Antiferromagnetic spin-1 bosons on the chain of linked squares at filling 1/2

Each site of the infinite chain of linked squares (rings ABAB, each joined to the next by a link between A sites) holds any number of spin-1 bosons, with Cartesian components a, b, c, total number n and total spin S. An A site (1/2 of all) has 2 ring bonds and 1 link bond, and a B site has 2 ring bonds.
H = −Σ_ring K_ij − ½ Σ_link K_ij + Σ u_i, with K_ij = a_i†a_j + b_i†b_j + c_i†c_j + h.c. and u = (3/2)n(n − 1) + 0.15(S² − 2n).
Bound e, the lowest energy per site at mean density ⟨n⟩ = 1/2.

Bounds and percentage ranges are rounded outwards (lower ends down, upper ends up). Gaps and other percentages come from the printed numbers.

Anderson's bound writes H as a sum of overlapping cluster Hamiltonians h, each at least its lowest level. A chemical potential handles the density: replacing u by v = u + 1.5n shifts e by 0.75. Each h conserves N = Σ n, so small N can be diagonalized (levels at or near the minimum are rounded down, to certified floors). For the tail of large N, h is bounded by a sum of one-site floors, since ±K_ij ≤ n_i + n_j, and S² ≥ 0 gives u ≥ −1.8n + (3/2)n².
A ring bond, from A to B, has h = −K₁₂ + 0.4v₁ + ½v₂. For N = 0…2 the lowest levels are 0, −0.3279, −0.192. For whole n the floor is 0.6n² − 1.12n ≥ 0.7n − 1.24 on A and 0.75n² − 1.15n ≥ 0.7n − 1.1 on B, so h ≥ 0.7N − 2.34, which is at least −0.24 from N = 3 on.
A link bond has h = −½K₁₂ + 0.2(v₁ + v₂). For N = 0…2 the lowest levels are 0, −0.2001, −0.188. For whole n the floor is 0.3n² − 0.56n ≥ 0.33n − 0.59 on each end, so h ≥ 0.33N − 1.18, which is at least −0.19 from N = 3 on.
So e ≥ −0.75 − 0.3279 + 1/4 × (−0.2001) ≥ −1.128.

Trial states bound e from above. The best Gutzwiller product of one-site states that was found has probabilities P(0), P(1), … ≈ 0.524, 0.416, 0.057, 0.003, <0.001, … with a condensate amplitude of 0.71 on A, and 0.581, 0.378, 0.040, 0.001, <0.001, … with a condensate amplitude of 0.65 on B. From its unrounded amplitudes, on-site energy 0.1601 and hopping −1.0488 give e ≤ −0.888. Products of clusters of 2 sites, holding 1/2 of the ring bonds, give −0.901. Matrix-product states of bond dimension 2, 4 and 8 give −0.935, −0.944 and −0.947.

In the table, a cluster's bonds first have equal weights within a class, each with its share of its ends. Then each u, n and bond gets its own weight. The chemical potential is optimized for every entry. Sectors up to the listed N (lower for a row's smaller clusters) are certified one by one, on symmetric states, which hold the lowest level by Perron–Frobenius. A star is all the bonds at one site. An asterisk means that the tail's floor is reached, so a higher N could do better. Gaps from the reweighted bounds to −0.947 are relative to T = 1.06, the size of the hopping energy in the matrix-product state.
clusters | sites | N ≤ | states in the largest sector | e ≥ (equal) | e ≥ (reweighted) | gap | seconds
bonds | 2, 2 | 11 | 4368 | −1.128 | −1.126 | 17% | 0.6
pairs of adjacent bonds of one class + link bonds | 3, 3, 2 | 5 | 678 | −1.041 | −1.032 | 8.0% | 0.3
stars | 4, 3 | 9 | 87250 | −1.023 | −1.020* | 6.9% | 19
4-rings + link bonds | 4, 2 | 6 | 3596 | −1.030 | −1.027 | 7.5% | 0.2

For the stars, leaving the weights of n, of u or of the bonds unoptimized gives −1.022, −1.023 or −1.022. With all weights free, also making equivalent sites agree on every P(n) up to n = 4 adds nothing visible. Thus −1.020 ≤ e ≤ −0.947, and the Gutzwiller bound is too high by 5.5% to 13% of T.

With the hopping scaled by s, using reweighted 4-rings + link bonds:
s | e ≥ | Gutzwiller e ≤
1/4 | −0.230 | −0.168
1/2 | −0.486 | −0.386
3/4 | −0.754 | −0.630
5/4 | −1.303 | −1.153
3/2 | −1.581 | −1.423
2 | −2.140 | −1.970
As e is concave in s, the true hopping energy at s = 1 is at least (−2.14 + 0.947)/1 = −1.193 and at most (−0.947 + 0.23)/0.75 = −0.956.